Two qubits with XX coupling, and one mode with transverse coupling

With Pauli matrices X, Y, Z and an untruncated oscillator a, in units of a's quantum,
H = Z₁ + 2Z₂ + 0.25X₁X₂ + a†a + (0.8X₁ + 0.4X₂)(a + a†).
Bound the ground energy E from below, by sums of squares and by constraints on the ground state's moments.

Bounds are rounded outwards (lower ones down, upper ones up). Gaps and percentages come from the printed numbers, unless stated otherwise.

H is real and commutes with Z₁Z₂(−1)^(a†a). A Ritz state with up to 10 quanta gives E ≤ −3.29722164, which is S ≈ 0.287 below the uncoupled level at −3.010. Dropping the square A†A with A = 0.8X₁ + 0.4X₂ + a leaves −0.8 + Z₁ + 2Z₂ − 0.39X₁X₂, so E ≥ −3.8253, a gap of 1.8 S.

Any other squares A†A may be dropped too, if what remains acts on the qubits alone. Letting A combine a, a† and qubit operators of the same symmetry gives −3.3333, closing 93% of that gap. Further terms in A, the best pair first, with the runners-up in brackets:
Z₁a and Z₁a†: −3.3029, 99% closed (in their place, the pair with Z₁Z₂a would reach about −3.3033 and that with Y₁Y₂a −3.3129).
X₁X₂a and X₁X₂a†: −3.3002, 99% closed (in their place, the pair with iY₁X₂a would reach about −3.3002 and that with iX₁Y₂a −3.3024).
iX₁Y₂a and iX₁Y₂a†: −3.29806, 99.8% closed (in their place, the pair with Z₂a would reach about −3.29857 and that with Y₁Y₂a −3.29941).

Pruned and rounded, such a certificate is H = R + Σ Qᵢⱼvᵢ†vⱼ, with Q positive semidefinite and given by its lower triangle:
v = (X₁, iY₁, iY₂, Z₁X₂, iZ₁Y₂, a, a†, Z₁a, Z₁a†),
Q = [0.59; −0.536, 0.606; 0.027, −0.017, 0.004; −0.037, 0.129, −0.008, 1.019; 0.021, −0.098, 0.007, −0.994, 0.974; 0.266, −0.112, 0.034, −0.003, 0, 0.399; 0.105, −0.109, −0.001, 0.003, −0.003, −0.015, 0.038; −0.115, 0.306, −0.005, 0.238, −0.194, 0.036, 0.004, 0.499; −0.118, 0.123, −0.002, 0.162, −0.159, −0.004, −0.036, 0.015, 0.064].
Expanding reproduces H's terms with oscillators, here up to adjoints:
X₁a: 0.266 + 0.105 + 0.306 + 0.123 = 0.8
X₂a: 0.238 + 0.162 = 0.4
a†a: 0.399 + 0.038 + 0.499 + 0.064 = 1
iY₁a: 0.115 − 0.118 + 0.112 − 0.109 = 0
iY₂a: −0.034 − 0.001 + 0.194 − 0.159 = 0
Z₁X₂a: −0.003 + 0.003 = 0
iZ₁Y₂a: 0.005 − 0.002 − 0.003 = 0
a²: −0.015 + 0.015 = 0
Z₁a²: −0.004 + 0.004 = 0
Z₁a†a: 2·0.036 − 2·0.036 = 0
What remains is R = −3.295 − 0.014Z₁ + 0.012Z₂ − 0.008(X₁X₂ + Y₁Y₂) − 0.016Z₁Z₂, whose lowest eigenvalue gives E ≥ −3.313. This short version closes 97% of the first gap.

Allowing every A that is linear in the oscillator is the same as minimizing ⟨H⟩ over moments of degree 2 with all ⟨A†A⟩ ≥ 0, and gives −3.297317. An eigenstate also has ⟨[H, O]⟩ = 0, which that optimum violates. Of the most violated cases, these four gain most, with shares from unrounded bounds:
[H, X₁X₂a²] = −0.8X₁a − 1.6X₂a − 2X₁X₂a² + 4iX₁Y₂a² + 2iY₁X₂a² has the mean −0.0046. Imposed alone, it closes 1.3% of what is left.
[H, X₁a] = −0.8 − 0.4X₁X₂ − X₁a + 2iY₁a has the mean 0.0011. Imposed alone, it closes under 1% of what is left.
[H, X₂a] = −0.4 − 0.8X₁X₂ − X₂a + 4iY₂a has the mean −0.0015. Imposed alone, it closes under 1% of what is left.
[H, Z₁X₂a] = −0.4Z₁ − 0.8iY₁X₂ − 0.5iY₁a − Z₁X₂a + 4iZ₁Y₂a − 1.6i(Y₁X₂a² + Y₁X₂a†a) has the mean −0.0010. Imposed alone, it closes under 1% of what is left.
A ground state has ⟨O†[H, O]⟩ ≥ 0 as well, since O cannot lower its energy. One case limits the fourth moment:
O = a²: ⟨1.6X₁a†²a + 0.8X₂a†²a + 2a†²a²⟩ ≤ 0.

In the table O runs over the products whose commutator fits the degree, and ⟨Oᵢ†[H, Oⱼ]⟩ is a positive matrix.
constraints | moments | lower bound | gap/S | time
degree 2: squares | 27 | −3.297317 | 3.3e-4 | 10 ms
and [H, O] | 27 | −3.297243 | 7.4e-5 | 20 ms
and O†[H, O] | 27 | −3.297242 | 7.1e-5 | 40 ms
degree 4: squares alone | 65 | −3.297317 | 3.3e-4 | 30 ms
and O†[H, O] for O = a² | 65 | −3.297284 | 2.2e-4 | 30 ms
and [H, O] | 65 | −3.297236 | 5.0e-5 | 40 ms
and O†[H, O] | 65 | −3.29722170* | 2.1e-7 | 0.1 s
*Proved, but the solver was too inaccurate to tell whether these constraints give more.
Squares of degree 4 alone gain nothing, as their quartic terms cannot cancel. The solver's residuals are bounded with the ground state's ‖aᵏψ‖ ≤ 1.2ᵏ, which follows from taking those powers for O. Maximizing ⟨H⟩ under the last row's constraints gives E ≤ −3.2972216 with no trial state.

With ⟨H⟩ held below the Ritz bound, the sixth row encloses these moments of the equal mixture of ground states:
moment | first row's optimum (uncertified) | proved
⟨Z₁⟩ | −0.809 | [−0.8092, −0.8091]
⟨Z₂⟩ | −0.980 | [−0.9801, −0.9800]
⟨X₁X₂⟩ | 0.061 | [0.0602, 0.0604]
⟨X₁a⟩ | −0.408 | [−0.4070, −0.4068]
⟨X₂a⟩ | −0.141 | [−0.1410, −0.1409]
⟨a²⟩ | 0.383 | [0.3818, 0.3820]
⟨a†a⟩ | 0.222 | [0.2206, 0.2209]